A moment bootstrap for the Kondo–Heisenberg model on the two-leg ladder at n = 1/3

Spin-½ electrons move on an infinite one-dimensional lattice with sites A and B in each cell. Each site i also has a localized spin ½, labelled i′. Each cell's bonds, with the far end's cell offset in brackets, are of two types:
  α (legs): A–A(1), B–B(1), with t = 1, J′ = 2
  β (rungs): A–B, with t = 0.5, J′ = 0.5
Each site has three bonds.

  H = Σ_bonds [−t T_ij + J′ S_i′·S_j′] + Σ_sites J_K S_i·S_i′,

with T_ij = Σ_σ (c†_iσ c_jσ + h.c.), n_i = n_i↑ + n_i↓ and S_i the spin at i. Here J_K = 1. There are n = 1/3 electrons per site, or 2/3 per cell, and e is the ground-state energy per site. Which families of operators raise the lower bound on e most?

Bounds on e are rounded outwards (lower ones down, upper ones up). Gaps and percentages come from the rounded bounds.

For any operators O_a, the matrix ⟨O_a† O_b⟩ is positive semidefinite. The expectation values (moments) of a ground state averaged over the symmetries of H obey this. So the least energy of all symmetric moments that do, and that have the given density, is a lower bound, which a sum of squares certifies. Sites are named by position, so B1 is site B of cell 1. The equation of motion
  [c↑(A1), H] = −[c↑(A0) + c↑(A2)] − 0.5 c↑(B1) + 0.5(S(A1′)·σ c(A1))↑
suggests which O to try, with σ the Pauli matrices.

Positive density matrices on single bonds, kept throughout, give e ≥ −2.5282. At that optimum the amplitudes g = ⟨c†_i↑ c_j↑⟩ around the unprimed orbital of a site have Σg² = 3 × 0.1658² ≈ 0.082, within Pauli's limit ⟨n↑⟩(1 − ⟨n↑⟩) = 0.167 × 0.833 ≈ 0.139. Operators are taken from windows: those of radius 0 to 2, counted in bonds, around the sites A0 A1 hold 2, 6 and 10 sites. Taking as O every c_i and c†_i in the largest window gives −2.4582. That optimum has Σg² = 2 × 0.147² + 0.160² ≈ 0.069. The orbital is empty, spin up, spin down or doubly occupied with probabilities 0.714, 0.1195, 0.1195 and 0.047, for which Cauchy–Schwarz allows 0.1195(√0.714 + √0.047)² ≈ 0.135. Adding b_iσ = (2n_i,−σ − 1)c_iσ and S_i′ c_i gives −2.4436. With windows of radius 0, 1 and 2 this bound is −2.5282, −2.5224 and −2.4436.

Upper bounds come from trial states. Uncorrelated sites, filled at random so as to minimize just the on-site terms, have energy −0.25. A Fermi sea among frozen local spins (hardly any net spin) gives e ≤ −1.2854. Matrix-product states of bond dimension 16, 40 and 100 give e ≤ −1.5575, −1.6086 and −1.6309. A gap is the distance from a lower bound to −1.6309, relative to the energy −0.25 + 1.6309 = 1.3809 gained over the uncorrelated sites.

Each round now tries every remaining family and keeps the best. One-site operators fill the window of radius 2, and the others that of radius 1, which has 6 bonds. Here a pair i, j is a bond; l is two bonds from i; ñ_i = n_i − 1. Adjoints and all spin components are included, and an index may be primed. A ground state also has ⟨[H, O]⟩ = 0, which is tried for number-conserving O of low degree whose equation needs no new moments. Trials above a size limit were skipped. Each entry is the rise of the rounded lower bound, in percent of the distance 0.8127 from −2.4436 to the upper bound, and 0 stands for anything under 0.05.
family | new moments at first | round 1 | round 2 | round 3 | round 4 | round 5
{n_i, n_i², S_i S_i′, S_i, c†_i c_j} | 166 | 0 | 10.5 | kept | kept | kept
{c_i c_i, c_i c_j} | 31 | 0 | 0 | 0.1 | 0.1 | 0
ñ_i c_j | 75 | 0 | 0 | 0.1 | 0.1 | 0
S_i c_j | 268 | 0.9 | 0.7 | 0.3 | 0.4 | kept
c†_i c_j c_j | 75 | 0 | 0 | 0 | 0 | 0
S_i S_j | 161 | 74.3 | kept | kept | kept | kept
S_i b_j | 268 | 0.1 | 0.2 | 0 | 0 | not tried
c_i c_l | 20 | 0 | 0 | 0 | 0 | 0
ñ_i c_l | 94 | 0 | 0 | 0 | 0 | 0
S_i S_l | 249 | 0 | 4.5 | 1.3 | kept | kept
⟨[H, O]⟩ = 0 | 0 | no equations | no equations | 0 | 0 | 0.1
Once S_i S_j is in, the gain from {n_i, n_i², S_i S_i′, S_i, c†_i c_j} grows from 0% to 10.5%. Once S_i S_j is in, the gain from S_i S_l grows from 0% to 4.5%. Most of what S_i S_l offered in round 2 is also supplied by {n_i, n_i², S_i S_i′, S_i, c†_i c_j}.

In the ladder each row adds to those above it. The last columns are some uncertified means at one optimum. Sums and limits use their unrounded values.
added | moments | largest matrix | seconds for this solve alone | lower bound | gap | S_i·S_i′ | T_ij on α | S_i′·S_j′ on α | T_ij on β | S_i′·S_j′ on β | Σg² | its Cauchy–Schwarz limit
bonds only | 69 | 10 | <0.1 | −2.5282 | 65% | −0.016 | 0.663 | −0.748 | 0.663 | −0.748 | 0.082 | 0.112
c_i | 77 | 10 | <0.1 | −2.4582 | 60% | −0.046 | 0.588 | −0.740 | 0.638 | −0.737 | 0.069 | 0.135
{b_i, S_i′ c_i} | 125 | 30 | 0.1 | −2.4436 | 59% | −0.016 | 0.579 | −0.748 | 0.663 | −0.748 | 0.069 | 0.139
S_i S_j | 286 | 30 | 0.2 | −1.8400 | 15% | −0.073 | 0.572 | −0.494 | 0.598 | −0.228 | 0.063 | 0.138
{n_i, n_i², S_i S_i′, S_i, c†_i c_j} | 688 | 67 | 0.8 | −1.7545 | 9.0% | −0.044 | 0.578 | −0.464 | 0.625 | −0.195 | 0.066 | 0.139
S_i S_l | 1218 | 91 | 3 | −1.7441 | 8.2% | −0.045 | 0.578 | −0.460 | 0.624 | −0.186 | 0.066 | 0.139
S_i c_j | 1417 | 91 | 4 | −1.7408 | 8.0% | −0.039 | 0.574 | −0.460 | 0.643 | −0.184 | 0.067 | 0.139
⟨[H, O]⟩ = 0 | 1417 | 91 | 4 | −1.7398 | 7.9% | −0.034 | 0.576 | −0.461 | 0.649 | −0.185 | 0.068 | 0.139
A spin with three neighbours has Σ_j S_i·S_j ≥ −1.25. In the row 'c_i', the unprimed orbital of a site holds a spin with probability 0.239, which allows −0.299, yet the sum is −0.427. The later rows respect this to 0.01 on that orbital.

From the bound −1.7398 after round 5, leaving out S_i S_j costs 0.1574; c_i costs 0.0639; {n_i, n_i², S_i S_i′, S_i, c†_i c_j} costs 0.0582; S_i S_l costs 0.0110; {b_i, S_i′ c_i} costs 0.0101; S_i c_j costs 0.0039; ⟨[H, O]⟩ = 0 costs 0.0010.

The gap 0.1089 of the best bound splits among the terms of H by the difference of their uncertified means:
term | coefficient per site | mean in the bound | in the best trial state | part of the gap
S_i·S_i′ | 1 | −0.0343 | −0.0265 | 0.008
T_ij on α bonds | −1 | 0.5762 | 0.5398 | 0.036
S_i′·S_j′ on α bonds | 2 | −0.4605 | −0.4285 | 0.064
T_ij on β bonds | −0.25 | 0.6487 | 0.6578 | −0.002
S_i′·S_j′ on β bonds | 0.25 | −0.1848 | −0.1731 | 0.003

Result: −1.7398 ≤ e ≤ −1.6309, a gap of 7.9%. The best mean-field energy found, −1.2854, is too high by 0.3455 to 0.4544.